Replacing an exponential by a rational function for a Yukawa well in three dimensions

(a) A particle in three dimensions has H = −∇² + V with V = r − 20e^(−r)/r (ħ²/2m = 1). E₀ is its lowest energy. Enclose E₀ using only rational arithmetic for the lower bound.
(b) As in (a), with V = 2r − 20e^(−r)/r.

Bounds are rounded outwards (lower ones down, upper ones up). Gaps and percentages come from the rounded numbers as printed.

(a) The ground state has no node, so work among radial states. Here ∇²ψ = ψ″ + 2ψ′/r, with weight r².

For real W(r), integrating ‖ψ′ + Wψ‖² by parts gives H = A†A + U, with A = d/dr + W and U = V + div W − W², where div W = W′ + 2W/r (it is enough to treat ψ that vanish near r = 0). As A†A ≥ 0, E₀ ≥ inf U, and a number lies under U if the difference can be written with no negative term. Cutting the series of e^r makes the well deeper, so V may be replaced by a rational function under it.

With V ≥ r − 20/(r + r²) and W = 2(23r + 25)/(5(r + 1)),
  div W − W² = −4(529r³ + 1035r² + 390r − 125)/(25r(r + 1)²)
  (r + 1)²(U + 412/5) = r³ − 6r²/25 + r/5 = r(r − 3/25)² + 116r/625 ≥ 0
so E₀ ≥ −412/5 = −82.4.

With V ≥ r − 20/(r + r² + r³/2) and W = (464r + 501)/(50(r + 1)),
  div W − W² = −(215296r³ + 418528r² + 156351r − 50100)/(2500r(r + 1)²)
  r(r + 1)²(r² + 2r + 2)(U + 1631/20) = r⁶ − 1421r⁵/2500 − 806r⁴/125 + 9063r³/1250 + 7148r²/625 − 1188r/625 + 2/25 = (r − 2)²[(r − 1/12)²(r² + 2232r/625 + 72/25) + 203r³/7500 + 9653r²/90000] + 4397r⁴/5000 + 4469r³/1250 ≥ 0
so E₀ ≥ −1631/20 = −81.55.

Upper bound. With the true V, ψ = e^(−ar) has ⟨H⟩ = a² + 3/(2a) − 20a(2a/(2a + 1))², least near a = 9.94. For a = 10, E₀ ≤ 100 + 3/20 − 200(20/21)² < −81.2558.

So −81.5500 ≤ E₀ ≤ −81.2558, a gap of 0.30% of the kinetic energy (98.8). Numerically (uncertified) E₀ ≈ −81.26035. On the same scale the lower bounds −82.4000 and −81.5500 miss it by 1.2% and 0.29%, and the upper by 0.0046%.

(b) With V ≥ 2r − 20/(r + r²) and W = (37r + 40)/(4(r + 1)),
  div W − W² = −(1369r³ + 2664r² + 996r − 320)/(16r(r + 1)²)
  (r + 1)²(U + 329/4) = 2r³ + 11r²/16 ≥ 0
so E₀ ≥ −329/4 = −82.25.

With V ≥ 2r − 20/(r + r² + r³/2) and W = (41r + 40)/(2(r² + 2r + 2)),
  div W − W² = −(1599r³ + 2952r² + 948r − 320)/(4r(r² + 2r + 2)²)
  (r² + 2r + 2)²(U + 491/6) = 2r⁵ + 539r⁴/6 + 1030r³/3 + 3251r²/12 − 346r/3 + 31/3 = (r − 1/6)²(2r³ + 181r²/2 + 312r + 372) + 553r³/9 + 29r²/72 ≥ 0
so E₀ ≥ −491/6 > −81.8334.

Upper bound. With the true V, ψ = e^(−ar) has ⟨H⟩ = a² + 3/a − 20a(2a/(2a + 1))², least near a = 9.95. For a = 10, E₀ ≤ 100 + 3/10 − 200(20/21)² < −81.1058.

So −81.8334 ≤ E₀ ≤ −81.1058, a gap of 0.73% of the kinetic energy (99.0). Numerically (uncertified) E₀ ≈ −81.10926. On the same scale the lower bounds −82.2500 and −81.8334 miss it by 1.2% and 0.73%, and the upper by 0.0035%.